Building Bazley's bound for ¹A₁, ³A₁ and ³E in LiH₄⁵⁺ (trigonal bipyramid, R = 1 bohr)

Two electrons move in the continuum around fixed nuclei: Li and H(1) are the poles of a trigonal bipyramid with every edge R, and H(2), H(3) and H(4) go round its equator, where R = 1. In atomic units Ĥ = h₁ + h₂ + 1/r₁₂, with h = −∇²/2 − 3/r_Li − 1/r_H(1) − 1/r_H(2) − 1/r_H(3) − 1/r_H(4). Energies omit the nuclear repulsion, 6·1/1 + 3·3/1 + 3/1.633 ≈ 16.837. The point group is C3v, with Li at (0, 0, 0.58), H(1) at (0, 0, −1.05) and H(2) at (0.58, 0, −0.23) and the others placed by symmetry. In each of the sectors ¹A₁ (totally symmetric), ³A₁ and ³E (transforming like x), the levels are E₀ ≤ E₁ ≤ …, with each multiplet counted once. Which configurations carry the lower bound on E₀?

Bounds are rounded outwards (lower ones down, upper ones up). Gaps and percentages come from the printed numbers.

The states of h below −1.22 are counted by the eigenvalues above 1 of its Birman–Schwinger kernel. Expanding that in 1925 Sturmians, with a bound on the rest, shows that eigenvalue number 30 is at most 0.946, so there are only 29: 10×a₁ + 9×e + a₂. Gaussian orbitals |i⟩ approximate those, and 4×a₁ + 2×e more, marked °, allow for correlation. Bounds on their residuals prove h ≥ Σ eᵢ|i⟩⟨i| − 1.22(1 − P), where P projects on all 37. These are the main ones used below, with their radius about the centre of charge, their mean inverse distance from each kind of centre (which shows where they sit) and their e:

orbital | √⟨r²⟩ | ⟨1/r_Li⟩ | ⟨1/r_H(1)⟩ | ⟨1/r_H(2)⟩ | e
1a₁ | 0.725 | 2.81 | 0.70 | 1.14 | −8.310
2a₁ | 0.956 | 1.34 | 1.27 | 1.26 | −5.586
1e | 1.13 | 0.99 | 0.75 | 1.10 | −4.360
3a₁ | 1.63 | 0.87 | 0.82 | 0.76 | −3.319
4a₁ | 1.6 | 0.93 | 1.00 | 0.77 | −3.146
2e | 1.7 | 0.77 | 0.68 | 0.72 | −2.682
5a₁ | 2.1 | 0.65 | 0.59 | 0.59 | −2.442
4e | 2.4 | 0.53 | 0.46 | 0.56 | −2.161
6a₁ | 3.1 | 0.47 | 0.39 | 0.42 | −1.772
9e | 4.2 | 0.33 | 0.30 | 0.34 | −1.286
11a₁° | 2.1 | 1.08 | 0.88 | 0.86 | −0.835
14a₁° | 1.8 | 2.53 | 0.73 | 0.90 | −0.148

Without repulsion a configuration has its bare energy, the sum of its e. A state with an electron outside P is only known to lie above −8.310 − 1.22 = −9.530, a ceiling on every bound from these orbitals. Bazley's projection restores part of the repulsion: by Cauchy–Schwarz, 1/r₁₂ is at least the operator that is (Q r₁₂ Q)⁻¹ on a set Q of configurations and 0 elsewhere, so that replacement lowers every level. A bound is set either by an eigenvalue of the matrix inside Q or by something left outside. Q starts from the lowest configuration. Each later step adds the lowest one outside if that holds the bound down, and otherwise the one that gains most at that step. The first few give a certificate: with their bare energies D on a diagonal and a rounded matrix M ≥ Q r₁₂ Q, completing squares in D + M⁻¹ − x leaves as many negative ones as there are eigenvalues below x. That is done with the exact M⁻¹ and shown rounded, without terms under 0.0005, and rounding M and x can leave it a little below the table's row for the same configurations. The conclusions use each table's last row, and not these short certificates.

¹A₁ has 14·15/2 (a₁⊗a₁) + 11·12/2 (e⊗e) + 1·2/2 (a₂⊗a₂) = 172 configurations. From above, 128 correlated Gaussians give −14.9909, which leaves 1.6291 to recover from bare (1a₁)².

added to Q | its bare energy | bound set by | E₀ ≥ | recovered
(1a₁)² | −8.310 − 8.310 = −16.620 | Q's matrix | −15.308 | 80.5%
1a₁ 2a₁ | −8.310 − 5.586 = −13.896 | Q's matrix | −15.276 | 82.5%
1a₁ 4a₁ | −8.310 − 3.146 = −11.456 | Q's matrix | −15.260 | 83.5%
(2a₁)² | −5.586 − 5.586 = −11.172 | Q's matrix | −15.243 | 84.5%
1a₁ 3a₁ | −8.310 − 3.319 = −11.629 | Q's matrix | −15.230 | 85.3%
(1e)² | −4.360 − 4.360 = −8.720 | Q's matrix | −15.221 | 85.9%
1a₁ 14a₁° | −8.310 − 0.148 = −8.458 | Q's matrix | −15.213 | 86.4%
all 172 |  | Q's matrix | −15.103 | 93.1%

For the first three, with x = −15.262:

rows of M | rows of M⁻¹, to four decimals | diagonal of D + M⁻¹ − x
0.763  −0.179  −0.112 | 1.3886  0.2545  0.1248 | 0.0306
−0.179  1.069  −0.188 | 0.2545  1.0015  0.1330 | 2.3675
−0.112  −0.188  1.630 | 0.1248  0.1330  0.6374 | 4.4434

The quadratic form is about 4.443(v₃ + 0.028v₁ + 0.030v₂)² + 2.363(v₂ + 0.106v₁)² + 0.0005v₁². Outside Q nothing is below 1a₁ 3a₁ at −11.629, so E₀ ≥ −15.262, against the table's −15.260.

³A₁ has 14·13/2 (a₁⊗a₁) + 11·10/2 (e⊗e) = 146 configurations. From above, 128 correlated Gaussians give −13.0394, which leaves 0.8566 to recover from bare 1a₁ 2a₁.

added to Q | its bare energy | bound set by | E₀ ≥ | recovered
1a₁ 2a₁ | −8.310 − 5.586 = −13.896 | Q's matrix | −13.129 | 89.5%
2a₁ 3a₁ | −5.586 − 3.319 = −8.905 | Q's matrix | −13.113 | 91.4%
1a₁ 3a₁ | −8.310 − 3.319 = −11.629 | Q's matrix | −13.104 | 92.5%
1a₁ 4a₁ | −8.310 − 3.146 = −11.456 | Q's matrix | −13.099 | 93.0%
1a₁ 5a₁ | −8.310 − 2.442 = −10.752 | Q's matrix | −13.095 | 93.5%
2a₁ 11a₁° | −5.586 − 0.835 = −6.421 | Q's matrix | −13.091 | 94.0%
2a₁ 6a₁ | −5.586 − 1.772 = −7.358 | Q's matrix | −13.085 | 94.7%
all 146 |  | Q's matrix | −13.054 | 98.3%

For the first three, with x = −13.105:

rows of M | rows of M⁻¹, to four decimals | diagonal of D + M⁻¹ − x
1.304  −0.235  −0.185 | 0.7979  0.1008  0.0908 | 0.0069
−0.235  1.865  −0.006 | 0.1008  0.5489  0.0134 | 4.7489
−0.185  −0.006  1.633 | 0.0908  0.0134  0.6227 | 2.0987

The quadratic form is about 4.749(v₂ + 0.021v₁ + 0.003v₃)² + 2.099(v₃ + 0.043v₁)² + 0.0009v₁². Outside Q nothing is below 1a₁ 4a₁ at −11.456, so E₀ ≥ −13.105, against the table's −13.104.

³E has 14·11 (a₁⊗e) + 11·10/2 (e⊗e) + 11·1 (e⊗a₂) = 220 configurations. From above, 128 correlated Gaussians give −11.8151, which leaves 0.8549 to recover from bare 1a₁ 1e.

added to Q | its bare energy | bound set by | E₀ ≥ | recovered
1a₁ 1e | −8.310 − 4.360 = −12.670 | Q's matrix | −11.908 | 89.1%
1a₁ 4e | −8.310 − 2.161 = −10.471 | Q's matrix | −11.894 | 90.8%
1e 3a₁ | −4.360 − 3.319 = −7.679 | Q's matrix | −11.888 | 91.5%
2a₁ 2e | −5.586 − 2.682 = −8.268 | Q's matrix | −11.884 | 91.9%
1e 4a₁ | −4.360 − 3.146 = −7.506 | Q's matrix | −11.880 | 92.4%
1a₁ 9e | −8.310 − 1.286 = −9.596 | Q's matrix | −11.877 | 92.8%
1a₁ 2e | −8.310 − 2.682 = −10.992 | Q's matrix | −11.874 | 93.1%
all 220 |  | Q's matrix | −11.846 | 96.4%

For the first three, with x = −11.889:

rows of M | rows of M⁻¹, to four decimals | diagonal of D + M⁻¹ − x
1.313  −0.268  −0.158 | 0.7871  0.0874  0.0633 | 0.0061
−0.268  2.371  0.060 | 0.0874  0.4318  −0.0064 | 1.8498
−0.158  0.060  1.881 | 0.0633  −0.0064  0.5372 | 4.7472

The quadratic form is about 4.747(v₃ + 0.013v₁ − 0.001v₂)² + 1.850(v₂ + 0.047v₁)² + 0.0011v₁². Outside Q nothing is below 1a₁ 2e at −10.992, so E₀ ≥ −11.889, against the table's −11.888.

Taking out of the full Q every configuration with an orbital of one symmetry lowers the bounds by:

orbitals | ¹A₁ | ³A₁ | ³E
a₁ | 1.517 (to bare (1a₁)²) | 0.842 (to bare 1a₁ 2a₁) | 0.824 (to bare 1a₁ 1e)
e | 0.029 | 0.007 | 0.824 (to bare 1a₁ 1e)
a₂ | under 0.001 | unused | under 0.001

The full bounds took 68 s. In the vector that attains each (uncertified), the slack comes from the projected repulsion and from replacing h by e. Those two parts reach from the unrounded bound up to that vector's own true energy, and so need not add up to the gap to the Gaussians' upper bound. That gap is also given relative to the ionization energy (the ion's ground energy, from a separate trial function, less this level's upper bound: −8.309 + 14.990 = 6.681 for ¹A₁, −8.309 + 13.039 = 4.730 for ³A₁, −8.309 + 11.815 = 3.506 for ³E).

sector | leading weights | true − projected repulsion | ⟨h₁ + h₂⟩ − bare | gap
¹A₁ | (1a₁)² 0.977, 1a₁ 2a₁ 0.015, 1a₁ 3a₁ 0.0016 | 1.5550 − 1.4322 = 0.1228 | 0.0048 | 0.1121 (1.7%)
³A₁ | 1a₁ 2a₁ 0.993, 1a₁ 3a₁ 0.0026, 1a₁ 4a₁ 0.0013 | 0.8335 − 0.8219 = 0.0116 | 0.0035 | 0.0146 (0.31%)
³E | 1a₁ 1e 0.993, 1a₁ 4e 0.0032, 1a₁ 2e 0.0021 | 0.8395 − 0.8059 = 0.0336 | 0.0023 | 0.0309 (0.88%)